Lower bounds from smaller clusters, for charges (+5, −2, −2, −1) of masses (5, 1.5, 1.5, 1)

Four point charges move in continuous three-dimensional space, with H = Σ pᵢ²/2mᵢ + Σᵢ<ⱼ qᵢqⱼ/rᵢⱼ and ħ = 1. Particles 1 to 4 have charges +5, −2, −2, −1 and masses 5, 1.5, 1.5, 1. E is the bottom of the spectrum, at zero total momentum, with identical particles symmetric in space. Labels such as 12 name groups of particles. Bound E by splitting H.

Bounds are rounded outwards (lower ones down, upper ones up). Gaps, and percentages of them, come from the printed numbers.

If H is split into pieces, E is at least the sum of their ground energies. An attraction −g/r with kinetic energy νk²/2, where the momentum k is conjugate to the separation, has the ground energy −g²/(2ν). An isolated pair has ν = 1/mᵢ + 1/mⱼ:
attracting pairs | g | ν | energy alone
12, 13 | 10 | 13/15 | −57.69
14 | 5 | 1.2 | −10.42

Drop the repulsions (23, 24, 34) and divide each particle's kinetic energy equally among its attractions. Rounded down, the pairs get ν₁₂ = ν₁₃ = 11/15; ν₁₄ = 16/15, so E ≥ −½[2 × 100/(11/15) + 25/(16/15)] ≥ −148.09. Better, particle 1 gives 0.5 to 12 and 0.5 to 13. Then ν₁₂ = ν₁₃ = 23/30; ν₁₄ = 1, and E ≥ −½[2 × 100/(23/30) + 25/1] ≥ −142.94.

At zero total momentum p₁ can be eliminated, and any combination Σcₙpₙ with cⱼ − cᵢ = 1 (and c₁ = 0) is conjugate to the separation of i and j. A semidefinite program picks
k₁₂ = p₂ + 0.117p₃ + 0.18p₄, ν₁₂ = 0.853
k₁₃ = 0.117p₂ + p₃ + 0.18p₄, ν₁₃ = 0.853
k₁₄ = 0.025p₂ + 0.025p₃ + p₄, ν₁₄ = 1.144
To three decimals, Σνk² is 0.865p₂² + 0.865p₃² + 1.199p₄² + 0.401p₂·p₃ + 0.4p₂·p₄ + 0.4p₃·p₄, and twice the kinetic energy is 0.867p₂² + 0.867p₃² + 1.2p₄² + 0.4p₂·p₃ + 0.4p₂·p₄ + 0.4p₃·p₄. Unrounded, the latter minus the former is positive semidefinite. So E ≥ −½[2 × 100/0.853 + 25/1.144] ≥ −128.16.

A triple can also keep part of a repulsion. Each takes a positive part of the kinetic form, which fixes its three ν (rounded here, with their shares of the isolated values; the rest of each is spent in triples that lack that pair). Its energy is at least inf (hφ)/φ for its Hamiltonian h and any φ > 0 (Barta). Here log φ is a polynomial of 255 terms in compactified distances, and Bernstein expansions verify the infimum. With optimized shares:
123: potential −9/r₁₂ − 9/r₁₃ + 4/r₂₃, with ν₁₂ = 0.7700 (89%), ν₁₃ = 0.7700 (89%), ν₂₃ = 1.1517 (86%). Its pair 12 alone would have −52.60, and the triple is above −79.169.
124 (and likewise 134): potential −1/r₁₂ − 2.5/r₁₄ + 2/r₂₄, with ν₁₂ = 0.09654 (11%), ν₁₄ = 0.57962 (48%), ν₂₄ = 0.56257 (34%). Its pair 14 alone would have −5.391, and the triple is above −5.500.
So E ≥ −79.169 − 2 × 5.500 ≥ −90.17.

From above, 200 correlated Gaussians give E ≤ −89.74, in ball arithmetic. Relative to that energy:
pieces | E ≥ | gap | seconds
pairs, equal shares | −148.09 | 65% | –
pairs, tuned shares | −142.94 | 59% | –
pairs, mixed momenta | −128.16 | 43% | 0.02
triples | −90.17 | 0.48% | 33
Thus −90.17 ≤ E ≤ −89.74, from the row for triples. Triples close 99% of the gap that pairs leave.

The rest is uncertified. The triples' own trial energies add up to −89.90, so up to about 63% of their gap comes from bounding them, and the rest from the splitting. With the repulsions dropped, the best triples would give about −128. In the Gaussian state the repulsion is 24.1 (23) and 4.20 (24, 34), or 74% of the pairs' gap of 38.42. Each triple's mean in that state exceeds its bound. The last column is the loss, relative to |E|, of the best splitting without that triple and its copies.
triple | mean | excess, over all copies | loss without it
123 | −78.962 | 0.207 | 31%
124 (×2) | −5.391 | 0.218 | 11%

The relaxations' optimal ⟨1/r⟩, beside the Gaussian state's:
pairs | coupling | pairs' optimum | triples' optimum | Gaussians
12, 13 | −10 | 11.7 | 10 | 10.1
14 | −5 | 4.37 | 1.3 | 1.08
23 | +4 | dropped | 5.9 | 6.02
24, 34 | +2 | dropped | 1.1 | 1.05